Weighted clusters for the spin-1/2 Heisenberg model in a field on the pendant-spin triangular lattice, J = (1, 1), h = 1.5

Spins 1/2 sit on the infinite triangular lattice with one extra site hanging from every site. Its 2D cell has two sites (A, B), and A(1,0) is A shifted by (1,0) cells. Each cell's four bonds form two symmetry classes:
class 1, J₁ = 1: A–A(1,0), A–A(0,1), A–A(1,−1) (making a connected net)
class 2, J₂ = 1: A–B (to the pendant sites, making dimers)
H = Σ J Sᵢ·Sⱼ − h Σ Sᶻᵢ counts each bond once, with h = 1.5 and ħ = 1. Bound the ground-state energy per site, e.

Bounds are rounded outwards (lower ones down, upper ones up), and the levels in the term-by-term sum down. Unless stated otherwise, gaps and percentages come from the printed numbers.

Let c₁, c₂ be the means of ⟨S·S⟩ over each class and m(A), m(B) those of ⟨Sᶻ⟩ over each letter's sites. Then e = 1.5 c₁ + 0.5 c₂ − 0.75 m(A) − 0.75 m(B). Let each bond take the field (3/14)|J| from an A site and 1.5 |J| from a B site. One bond splits by its total Sᶻ, with levels −0.75, 0.25, 1/28, 13/28 in class 1; −0.25 ± √(65/98), −17/28, 31/28 in class 2. Term by term, e ≥ −(3/2) × 0.75 − (1/2) × 1.0645 > −1.6573.

Any state bounds e from above. These repeat a unit along the given cell vectors, perhaps with commuting or disjoint gates on top, so that interval arithmetic can evaluate them on the infinite lattice.
optimized unit | repeated by | e ≤
six unentangled spins | (1,1) (1,−2) | −0.6110
six spins with 12 commuting gates exp(−iθSᶻSᶻ), one a bond, in local axes | (1,1) (1,−2) | −0.6752
one 16-site and two 1-site clusters | (3,0) (0,3) | −0.6650
one 16-site and two 1-site clusters joined by three 4-site gates | (3,0) (0,3) | −0.6839

For Anderson's cluster bound, spread one cell's total couplings, 3 for c₁, 1 for c₂, −1.5 for m(A) and −1.5 for m(B), over the matching terms in a cluster, to make an operator W. Averaged over its symmetry copies, ⟨W⟩ = 2e in the ground state, so e ≥ λ/2 for its lowest eigenvalue λ. The weights can be tuned, and other terms added with weights that cancel over equivalent places, since neither changes that average. These are six of 40 clusters tried with tuned weights, each the best trade-off of bound and simplicity in its size range, except V, picked as a weaker contrast:
I, a class-1 bond with three of its ten neighbours: A, A(1,0), B, A(0,1), A(1,−1)
II, A with six of its seven neighbours: A, A(−1,0), A(0,−1), A(−1,1), A(0,1), A(1,−1), B
III, A with its seven neighbours: A, B, A(1,0), A(−1,0), A(0,1), A(0,−1), A(1,−1), A(−1,1)
IV, a class-1 bond with its ten neighbours: A, A(1,0), A(0,1), A(1,−1), B, B(1,0), A(−1,0), A(2,0), A(0,−1), A(1,1), A(−1,1), A(2,−1)
V, a class-1 triangle with six of its twelve neighbours and three further sites: A, A(1,0), A(0,1), A(1,1), A(1,−1), A(−1,1), B, B(1,0), B(0,1), B(1,1), B(1,−1), B(−1,1)
VI, a class-1 bond with its ten neighbours and two further sites: A, A(1,0), A(0,1), A(1,−1), B, B(1,0), A(−1,0), A(2,0), B(0,1), B(1,−1), A(0,−1), A(1,1), A(−1,1), A(2,−1)

The table has certified lower bounds on e, with the number of free weights in brackets. The gap is from a row's best bound to the best trial state's energy, relative to that energy's magnitude, 0.6839.
cluster | sites | bonds by class | equal weights | tuned weights | added pair terms | added three-site terms | gap | seconds
I | 5 | 5+1 | −1.0078 | −0.8268 (4) | −0.8225 (10) | −0.7938 (20) | 16% | 0.2
II | 7 | 9+1 | −0.9888 | −0.7743 (7) | −0.7725 (23) | −0.7614 (74) | 11% | 0.6
III | 8 | 12+1 | −0.9729 | −0.7520 (2) | −0.7516 (4) | −0.7463 (8) | 9.1% | 0.9
IV | 12 | 19+2 | −0.9138 | −0.7416 (8) | −0.7356 (36) | −0.7277 (174) | 6.4% | 46
V | 12 | 9+6 | −0.7923 | −0.7842 (4) | −0.7813 (16) | −0.7808 (72) | 14% | 5
VI | 14 | 19+4 | −0.8415 | −0.7381 (10) | −0.7319 (52) | not run | 7.0% | 19
On IV, tuned weights close 75% of the gap from −0.9138, added pair terms 2.6% and added three-site terms 3.4%. The 8 sites of III beat the 12 of V by 0.0345.

Number the sites of IV from 1 to 12. Each row's terms share its weight evenly.
for | terms | equal weight | mean in a ground state of that W | tuned weight
c₁ | 1–2 | 3/19 | 0.133 | 0.42
c₁ | 1–3, 1–4, 2–3, 2–4 | 12/19 | −0.254 | 1
c₁ | 1–7, 2–8 | 6/19 | −0.095 | 0.38
c₁ | 1–9, 1–11, 2–10, 2–12 | 12/19 | −0.159 | 0.72
c₁ | 3–10, 3–11, 4–9, 4–12 | 12/19 | −0.073 | 0.26
c₁ | 7–9, 7–11, 8–10, 8–12 | 12/19 | −0.372 | 0.22
c₂ | 1–5, 2–6 | 1 | −0.463 | 1
m(A) | 1, 2 | −0.3 | −0.356 | −1.07
m(A) | 3, 4 | −0.3 | 0.358 | −0.16
m(A) | 7, 8 | −0.3 | 0.112 | −0.08
m(A) | 9, 10, 11, 12 | −0.6 | 0.230 | −0.19
m(B) | 5, 6 | −1.5 | 0.427 | −1.5
Equal weights let c₁ be −0.372 on 7–9 but 0.133 on the equivalent 1–2. Tuning gives these two terms the weights 0.055 and 0.42, and both means become −0.191 in a mixture of the tuned W's lowest states. For total Sᶻ = 0, 1, 2, 3, 4, W's lowest levels are −1.4439, −1.4829, −1.4835, −1.4809, −1.4728, and no other sector goes below the least of them. With these rounded weights, interval Cholesky factorization proves W ≥ −1.4835, so e ≥ −0.7418. The table's −0.7416 comes from a separate certificate, with the weights tuned to seven decimals.

That optimum still tells apart operators that the lattice makes equivalent. Added terms equalize the sets (a), (b) and (c) in turn, each the best of up to four tried, using seven of the 28 further free weights.
set | added terms | mean just before its turn | weight
(a) | SˣSˣ + SʸSʸ on 1–8, 2–7 | −0.025 | 0.068
(a) | SˣSˣ + SʸSʸ on 3–9, 3–12, 4–10, 4–11 | −0.053 | −0.007
(a) | SˣSˣ + SʸSʸ on 9–12, 10–11 | −0.131 | −0.061
(b) | Sᶻ₁Sᶻ₈, Sᶻ₂Sᶻ₇ | 0.006 | 0.106
(b) | Sᶻ₃Sᶻ₁₂, Sᶻ₄Sᶻ₁₀, Sᶻ₃Sᶻ₉, Sᶻ₄Sᶻ₁₁ | −0.024 | −0.06
(b) | Sᶻ₉Sᶻ₁₂, Sᶻ₁₀Sᶻ₁₁ | −0.067 | −0.046
(c) | Sᶻ₁Sᶻ₁₀, Sᶻ₁Sᶻ₁₂, Sᶻ₂Sᶻ₉, Sᶻ₂Sᶻ₁₁ | 0.059 | −0.083
(c) | Sᶻ₃Sᶻ₄ | 0.066 | −0.023
(c) | Sᶻ₃Sᶻ₈, Sᶻ₄Sᶻ₈, Sᶻ₃Sᶻ₇, Sᶻ₄Sᶻ₇ | 0.075 | 0.056
(c) | Sᶻ₁₀Sᶻ₁₂, Sᶻ₉Sᶻ₁₁ | 0.095 | 0.05
The twelve earlier weights are now 0.433, 0.981, 0.401, 0.751, 0.22, 0.214, 1, −1.106, −0.145, −0.095, −0.154, −1.5. With this rounding, W ≥ −1.4765, so e ≥ −0.7383, a gain of 0.0035. With unrounded weights, the three steps bring 39%, 42% and 19% of the gain. The table's −0.7356 comes from a separate certificate, with all 36 free weights tuned to seven decimals.

The best lower bound is the table's entry for IV with added three-site terms, whose certificate isn't printed. So −0.7277 ≤ e ≤ −0.6839, which is 0.0729 to 0.1167 below the unentangled state's −0.6110. Diagonalizing 16 sites with periods (3,−2) (1,2) gives an uncertified −0.6664, which the upper bound rules out for the infinite lattice.
uncertified mean | optimum of cluster IV | best trial state | difference × coefficient in e
c₁ | −0.1852 | −0.1523 | 0.0494
c₂ | −0.1235 | −0.0922 | 0.0157
m(A) | 0.0604 | 0.0849 | −0.0184
m(B) | 0.4570 | 0.4610 | −0.0030
The last column adds up to 0.0437, which differs from cluster IV's gap of 0.0438 owing to rounding.

Retuning cluster IV, without added terms, at other values of h gives these bounds, beside its uncertified means:
h | e ≥ | c₁ | c₂ | m(A) | m(B)
0 | −0.5111 | −0.15 | −0.58 | 0.00 | 0.00
0.5 | −0.5320 | −0.16 | −0.47 | 0.004 | 0.21
1 | −0.6177 | −0.19 | −0.23 | 0.04 | 0.40
2 | −0.8815 | −0.18 | −0.05 | 0.11 | 0.48
2.5 | −1.0399 | −0.15 | 0.01 | 0.17 | 0.49
3.5 | −1.3867 | −0.08 | 0.09 | 0.25 | 0.49
Used as a trial state at another h, the original ground state has energy e + (−0.5 m(A) − 0.5 m(B))(h − 1.5), which can't be below that row's bound. Since e ≤ −0.6839, h = 3.5 gives 0.5 m(A) + 0.5 m(B) ≤ (−1.3867 + 0.6839)/(−2) ≤ 0.352 and h = 0.5 gives 0.5 m(A) + 0.5 m(B) ≥ (−0.5320 + 0.6839)/1 ≥ 0.151.